Quantum Max Cut on a graph with 7 vertices and 11 edges

On 7 qubits, hᵢⱼ = (1 − SWAPᵢⱼ)/2 projects on a singlet. Bound the top eigenvalue λ of Σ hᵢⱼ over the 11 edges 1–2, 2–3, 2–4, 2–6, 2–7, 3–4, 3–5, 4–5, 5–6, 5–7, 6–7.

Bounds are rounded outwards (lower ones down, upper ones up). Percentages come from the printed bounds, and the share of λ that the matching achieves is rounded down.

Any state's score bounds λ from below. A maximum cut, {1,3,4,6,7} | {2,5}, misses 3–4, 6–7, and scores 9/2 as a product state. Singlets on the matching 1–2, 3–5, 6–7 leave 1/4 on the other edges, and score 3 + 8/4 = 5.

From above, a star of d edges has Σh ≤ (d+1)/2, so the positive parts of 2⟨h⟩ − 1 form a fractional matching. Its dual, yᵢ + yⱼ ≥ 1 with y = 1 on {2} and 1/2 on {3…7} (0 elsewhere), gives λ ≤ (11 + 3.5)/2 = 7.25.

Squares of Hermitian operators are nonnegative, and expand by h² = h and {hᵢⱼ, hᵢₖ} = (hᵢⱼ + hᵢₖ − hⱼₖ)/2. Images are under the 8 symmetries generated by (6 7), (3 4) and (3 6)(4 7).
  (3 − (h₁₂ + h₂₃ + h₂₄ + h₂₆ + h₂₇))² = 9 − 3(h₁₂ + h₂₃ + h₂₄ + h₂₆ + h₂₇) − 0.5(h₁₃ + h₁₄ + h₁₆ + h₁₇ + h₃₄ + h₃₆ + h₃₇ + h₄₆ + h₄₇ + h₆₇), weight 48
  (5 − 2(h₃₅ + h₄₅ + h₅₆ + h₅₇))² = 25 − 10(h₃₅ + h₄₅ + h₅₆ + h₅₇) − 2(h₃₄ + h₃₆ + h₃₇ + h₄₆ + h₄₇ + h₆₇), weight 3
  (3 − 2(h₃₄ + h₃₅ + h₄₅))² = 9 − 6(h₃₄ + h₃₅ + h₄₅), weight 19, 2 images
The weighted sum is ≥ 0, with constant 48×9 + 3×25 + 2×19×9 = 849. Dropping non-edges, each coefficient of −h should reach 144:
  1–2: 48×3 = 144
  2–3, 2–4, 2–6, 2–7: 48×3 = 144
  3–4, 6–7: 48×0.5 + 3×2 + 19×6 = 144
  3–5, 4–5, 5–6, 5–7: 3×10 + 19×6 = 144
So λ ≤ 849/144 < 5.8959.

Diagonalization certifies 5.48252 ≤ λ ≤ 5.48253. Measured from the lower end, the stars are 32% off and these squares 7.5%. At level k of a hierarchy, a semidefinite program finds the best sum of squares of degree-k polynomials in Paulis or swaps:
  Pauli level 1 (8 moments): λ ≤ 8.0001, 46% off
  swap level 1 (31 moments): λ ≤ 5.6077, 2.3% off
  Pauli level 2 (31 moments): λ ≤ 5.5434, 1.1% off
  swap level 2 (52 moments, 0.5 s): λ ≤ 5.48253, <0.001% off

Uncertified ⟨h⟩ at swap level 1 (in brackets, the top eigenstate), for one edge of each symmetry class: 0.65 (0.59) on 1–2, 0.52 (0.60) on 2–3, 0.32 (0.00) on 3–4, 0.56 (0.62) on 3–5.

Total spin 7/2 scores 0. For each lower total spin S, the top eigenvalue, and its bound from swap level 1 with ⟨hS²⟩ = S(S+1)⟨h⟩ imposed:
  S = 5/2, irrep [6,1], dimension 7 − 1 = 6: x/2 ≈ 3.267, where x³ − 12x² + 40x − 28 = 0; bound 3.268
  S = 3/2, irrep [5,2], dimension 21 − 7 = 14: x/2 ≈ 5.483, where x³ − 22x² + 150x − 318 = 0; bound 5.483
  S = 1/2, irrep [4,3], dimension 35 − 21 = 14: x/2 ≈ 5.452, where x³ − 26x² + 220x − 604 = 0; bound 5.466
Only S = 3/2 has a bound reaching λ.

By the printed squares alone, the matching achieves 5/5.8959 ≥ 84.8% of λ.